Replacing the long-range repulsion in the pentadienyl radical by a short-range lower bound

The molecule is C₅H₇, with the SMILES [CH2]C=CC=C. Its five carbons, numbered in that order, have one π orbital each, and the four bonds are 1–2–3–4–5. The Hamiltonian is H = −t Σ hᵢⱼ + U Σ nᵢ↑nᵢ↓ + Σ Vᵢⱼ(nᵢ − 1)(nⱼ − 1), where hᵢⱼ = Σσ (c†ᵢσ cⱼσ + h.c.) hops along a bond. Here t = 2.4 eV and U = 11.26 eV. The geometry is idealized as flat, with bonds of 1.4 Å and 120° angles; 1–2–3–4 and 2–3–4–5 are trans. The last sum has each pair of atoms once. At r Å apart, Vᵢⱼ is Ohno's form U/√(1 + (Ur/14.4)²) rounded to 0.01 eV, which at the shortest distances gives 7.59 eV at 1.40 Å, 5.25 eV at 2.425 Å and 3.67 eV at 3.704 Å.

E₀ is the lowest energy of this finite Pariser–Parr–Pople model with five π electrons. How much of the repulsion can a short-range model keep, while staying below it as an operator?

Bounds are rounded outwards (lower ones down, upper ones up), and the uniform repulsion W is rounded down. Errors come from the printed numbers.

Up to one-body terms the repulsion is ½Σᵢⱼ Vᵢⱼnᵢnⱼ, with Vᵢᵢ = U. Its rows for inequivalent atoms are:
atom 1: 11.26, 7.59, 5.25, 3.67, 2.87
atom 2: 7.59, 11.26, 7.59, 5.25, 3.67
atom 3: 5.25, 7.59, 11.26, 7.59, 5.25

Put xᵢ = nᵢ − 1, so that Σxᵢ = 0; all eigenvalues below are on such neutral vectors. If V − W is positive semidefinite on them, dropping ½x·(V − W)x can only lower the energy. This is Onsager's argument, and it leaves the repulsion W and a one-body potential. The simpler model's ground state, tried in the full H, also gives an upper bound. A uniform on-site W can be as large as V's least eigenvalue, 2.495 eV, whose charge pattern is (0.19, −0.51, 0.63, −0.51, 0.19). With W = 2.49 eV, the dropped term's mean in H's numerical ground state is spread over V's eigenvectors as follows.

eigenvalue v | ⟨x²⟩ along it | ½(v − 2.49)⟨x²⟩
2.495 | 0.5946 | 0.001
3.103 | 0.5590 | 0.171
5.617 | 0.3325 | 0.520
11.297 | 0.0990 | 0.436

A small semidefinite program then chooses, for each of two ranges, a W that is positive semidefinite on neutral vectors and makes that mean nearly least, and V − W ⪰ 0 is checked exactly after rounding. The table has one entry of each symmetry class where some W isn't 0.

atom or pair | V | W on-site | W up to one bond
1 | 11.26 | 4.98 | 8.38
2 | 11.26 | 1.50 | 6.00
3 | 11.26 | 3.32 | 3.01
1–2 | 7.59 | 0 | 3.92
2–3 | 7.59 | 0 | 0.85

Each interacting model's energy is certified by Cholesky factorization in every spin sector, in about 0.01 s. The best determinant found gives −8.564 eV, which is 0.581 eV above the last row's upper bound. Errors are measured from that bound, as shares of this correlation energy.

W | largest eigenvalue of V − W | dropped term's mean in H's state | Σ⟨nᵢ↑nᵢ↓⟩ in the simpler model | E₀ ≥ | E₀ ≤ | lower bound's error
none (Hartree) | 11.30 | 3.102 | 1.17 | −13.114 | −8.134 | 683%
uniform on-site | 8.81 | 1.128 | 0.95 | −10.480 | −8.861 | 230%
on-site | 7.92 | 0.703 | 0.88 | −9.968 | −8.984 | 142%
up to one bond | 0.88 | 0.202 | 0.82 | −9.356 | −9.136 | 36%
all of V | 0.00 | 0.000 | 0.79 | −9.146 | −9.145 | –

Cutting V off in the fluctuations x, while keeping the one-body potential, isn't safe. Taking U alone or U and the bonds' Vᵢⱼ as W leaves least eigenvalues of −8.77 and −7.92 eV in V − W, and gives energies of about −5.169 and −9.302 eV, the first of which is above E₀.